Temple's inequality for a quadratic-plus-cubic potential on the line

A particle on the line has H = −d²/dx² + V with V = |x|³/2 + 9x² (ħ²/2m = 1). E₀ is its lowest energy among odd states. Enclose E₀ from the mean and variance of H in simple states, with a proved bound on the next level.

Bounds are rounded outwards (lower ones down, upper ones up), and energy variances are rounded up. Gaps and percentages come from the rounded numbers as printed.

Writing ψ = xf(|x|) makes f a radial function in 3 dimensions, with ∇²f = f″ + 2f′/x and weight x². Below, x stands for |x|.

Let E₁ be the next level in this sector. The harmonic potential V₀ = 9x² has levels eₙ = 3(4n + 3). Since
  V − V₀ = x³/2 ≥ 0
min–max gives E₁ ≥ 21.

If E₁ ≥ ρ, then (H − E₀)(H − ρ) ≥ 0, so a state of mean energy η < ρ and variance σ² gives Temple's bounds η − σ²/(ρ − η) ≤ E₀ ≤ η. Take ρ = 21.

For f = φ = e^(−2x), (H + 4)f = (x³/2 + 9x² + 4/x)φ. Averaging over the normalized φ², ⟨xⁿ⁺¹⟩/⟨xⁿ⟩ = (n + 3)/4, so ⟨1/x²⟩ = 8, ⟨1/x⟩ = 2, ⟨x⟩ = 3/4, ⟨x²⟩ = 3/4, ⟨x³⟩ = 15/16, ⟨x⁴⟩ = 45/32, ⟨x⁵⟩ = 315/128 and ⟨x⁶⟩ = 315/64. Then
  (f, (H + 4)f) = ⟨x³/2 + 9x² + 4/x⟩ = 15/32 + 27/4 + 8 = 487/32
  ‖(H + 4)f‖² = ⟨x⁶/4 + 9x⁵ + 81x⁴ + 4x² + 72x + 16/x²⟩ = 315/256 + 2835/128 + 3645/32 + 3 + 54 + 128 = 82505/256
so η = −4 + 487/32 = 359/32 and σ² = 82505/256 − (487/32)² < 90.7. Thus E₀ ≥ 359/32 − 90.7/(21 − 359/32) = 97451/50080 > 1.94.

For f = (1 + 3x)φ with φ = e^(−3x), (H − 10)f = (3x⁴/2 + 55x³/2 + 9x² − 57x + 17)φ. Averaging over the normalized φ², ⟨xⁿ⁺¹⟩/⟨xⁿ⟩ = (n + 3)/6, so ⟨x⟩ = 1/2, ⟨x²⟩ = 1/3, ⟨x³⟩ = 5/18, ⟨x⁴⟩ = 5/18, ⟨x⁵⟩ = 35/108, ⟨x⁶⟩ = 35/81, ⟨x⁷⟩ = 35/54 and ⟨x⁸⟩ = 175/162. Then
  ‖f‖² = ⟨9x² + 6x + 1⟩ = 3 + 3 + 1 = 7
  (f, (H − 10)f) = ⟨9x⁵/2 + 84x⁴ + 109x³/2 − 162x² − 6x + 17⟩ = 35/24 + 70/3 + 545/36 − 54 − 3 + 17 = −5/72
  ‖(H − 10)f‖² = ⟨9x⁸/4 + 165x⁷/2 + 3133x⁶/4 + 324x⁵ − 3003x⁴ − 91x³ + 3555x² − 1938x + 289⟩ = 175/72 + 1925/36 + 109655/324 + 105 − 5005/6 − 455/18 + 1185 − 969 + 289 = 93895/648
so η = 10 + (−5/72)/7 = 5035/504 and σ² = (93895/648)/7 − (5/504)² < 20.7. Thus E₀ ≥ 5035/504 − 20.7/(21 − 5035/504) > 8.10.

So 8.10 ≤ E₀ ≤ 10.00, a gap of 21% of the height above the bottom of the well. Numerically (uncertified) E₀ ≈ 9.211. On the same scale the lower bounds 1.94 and 8.10 miss it by 79% and 12%, and the upper bounds 11.22 and 10.00 by 22% and 8.6%. With the numerical E₁ ≈ 21.73 for ρ, the last state would give about 8.227 (uncertified).